Bottom of the lowest band, from local energies, in a body-centred tetragonal lattice with space group I4/mmm

A particle in the infinite continuum has H = −∇² + V, where

V = −C₁
C₁ = cos 2x cos y cos z + cos x cos 2y cos z

The coordinates are the phases bᵢ·r of the conventional cell's reciprocal basis, so ∇² = ∂x² + ∂y² + 0.75∂z², with energies in units of ħ²b₁²/2m. Reciprocal vectors G = (h, j, l) have integer entries with h + j + l even, and |G|² = h² + j² + 0.75l². Bound the least energy E₀, which is measured from V's mean.

Bounds and percentage ranges are rounded outwards (lower limits down, upper ones up). Percentages come from the printed numbers.

Term by term, V ≥ v = −(1×2) = −2. To improve on E₀ ≥ −2, write H = (∇ + ∇S)†·(∇ + ∇S) + ε, with S real and periodic. Here ε = V + ∇²S − |∇S|² is the local energy of exp(−S). The first term is nonnegative and annihilates exp(−S), so min ε ≤ E₀ ≤ max ε (Barta).

Build S from C₁. Each symmetrized wave C below has −∇²C = tC, so its coefficient in ∇Cᵢ·∇Cⱼ is that in CᵢCⱼ times (tᵢ + tⱼ − t)/2.

wave | t | size at most
C₁ | 5.75 | 2
C₂ = cos x cos y | 2 | 1
C₃ = cos 2z | 3 | 1
C₄ = cos 2x + cos 2y | 4 | 2
C₅ = cos x cos y cos 2z | 5 | 1
C₆ = cos 2x cos 2z + cos 2y cos 2z | 7 | 2
C₇ = cos 3x cos y + cos x cos 3y | 10 | 2
C₈ = cos 3x cos y cos 2z + cos x cos 3y cos 2z | 13 | 2
C₉ = cos 4x + cos 4y | 16 | 2
C₁₀ = cos 3x cos 3y | 18 | 1
C₁₁ = cos 4x cos 2z + cos 4y cos 2z | 19 | 2
C₁₂ = cos 4x cos 2y + cos 2x cos 4y | 20 | 2
C₁₃ = cos 3x cos 3y cos 2z | 21 | 1
C₁₄ = cos 4x cos 2y cos 2z + cos 2x cos 4y cos 2z | 23 | 2

C₁² = 1/4 + (1/4) C₂ + (1/4) C₃ + (1/8) C₄ + (1/4) C₅ + (1/8) C₆ + (1/4) C₇ + (1/4) C₈ + (1/8) C₉ + (1/4) C₁₀ + (1/8) C₁₁ + (1/8) C₁₂ + (1/4) C₁₃ + (1/8) C₁₄, so |∇C₁|² = 23/16 + (19/16) C₂ + (17/16) C₃ + (15/32) C₄ + (13/16) C₅ + (9/32) C₆ + (3/16) C₇ − (3/16) C₈ − (9/32) C₉ − (13/16) C₁₀ − (15/32) C₁₁ − (17/32) C₁₂ − (19/16) C₁₃ − (23/32) C₁₄

For S = s₁C₁, ε has mean −1.4375 s₁², and its terms include C₁ times −1 − 5.75 s₁.

The coefficient −4/23 would make ∇²S cancel V. Tuned for a term-by-term estimate, S = −0.17 C₁ gives
ε = −0.04154375 − 0.0225 C₁ − 0.03431875 C₂ − 0.03070625 C₃ − 0.013546875 C₄ − 0.02348125 C₅ − 0.008128125 C₆ − 0.00541875 C₇ + 0.00541875 C₈ + 0.008128125 C₉ + 0.02348125 C₁₀ + 0.013546875 C₁₁ + 0.015353125 C₁₂ + 0.03431875 C₁₃ + 0.020771875 C₁₄.
The waves add up to at most 0.37194 in size, so E₀ ≥ −0.4135.

Subdivision proves −0.2287 ≤ ε ≤ 0.046 everywhere.

Since min ε is concave in S, it can be maximized numerically, and then proved by subdivision. The listed waves join S in order of their terms' sizes in the last ε above. The shortfall is measured from the upper end of −0.04417 ≤ E₀ ≤ −0.04416, which Ritz's method and a Schur complement give in 724 fully symmetric functions (the ground state is positive, so it has that symmetry).

waves in S | rounded coefficient of C₁ | E₀ ≥ | relative shortfall | time
C₁ | −0.17 | −0.2267 | 413% | 63 ms
+ C₂, C₁₄ | −0.17 | −0.1492 | 238% | 0.6 s
+ C₃, C₁₂, C₁₃ | −0.17 | −0.0852 | 93% | 0.5 s
+ C₄, C₅, C₆, C₇, C₈, C₉, C₁₀, C₁₁ | −0.17 | −0.0564 | 28% | 0.6 s
+ 14 more from the previous row's ε | −0.17 | −0.0462 | 4.6% | 1.0 s

The dual of the first row minimizes the energy over densities subject only to the uncertainty relation ⟨−∇²⟩ ≥ (529/64) ⟨C₁⟩²/⟨23/16 + (19/16) C₂ + (17/16) C₃ + (15/32) C₄ + (13/16) C₅ + (9/32) C₆ + (3/16) C₇ − (3/16) C₈ − (9/32) C₉ − (13/16) C₁₀ − (15/32) C₁₁ − (17/32) C₁₂ − (19/16) C₁₃ − (23/32) C₁₄⟩. These means are uncertified:

mean of | relaxed density | ground state
C₁ | 0.45 | 0.09
−∇² | 0.23 | 0.046

Second-order perturbation theory gives −1²×(1/4)/5.75 ≈ −0.04348, which is provably too high, by 1.5% to 1.6% of |E₀|.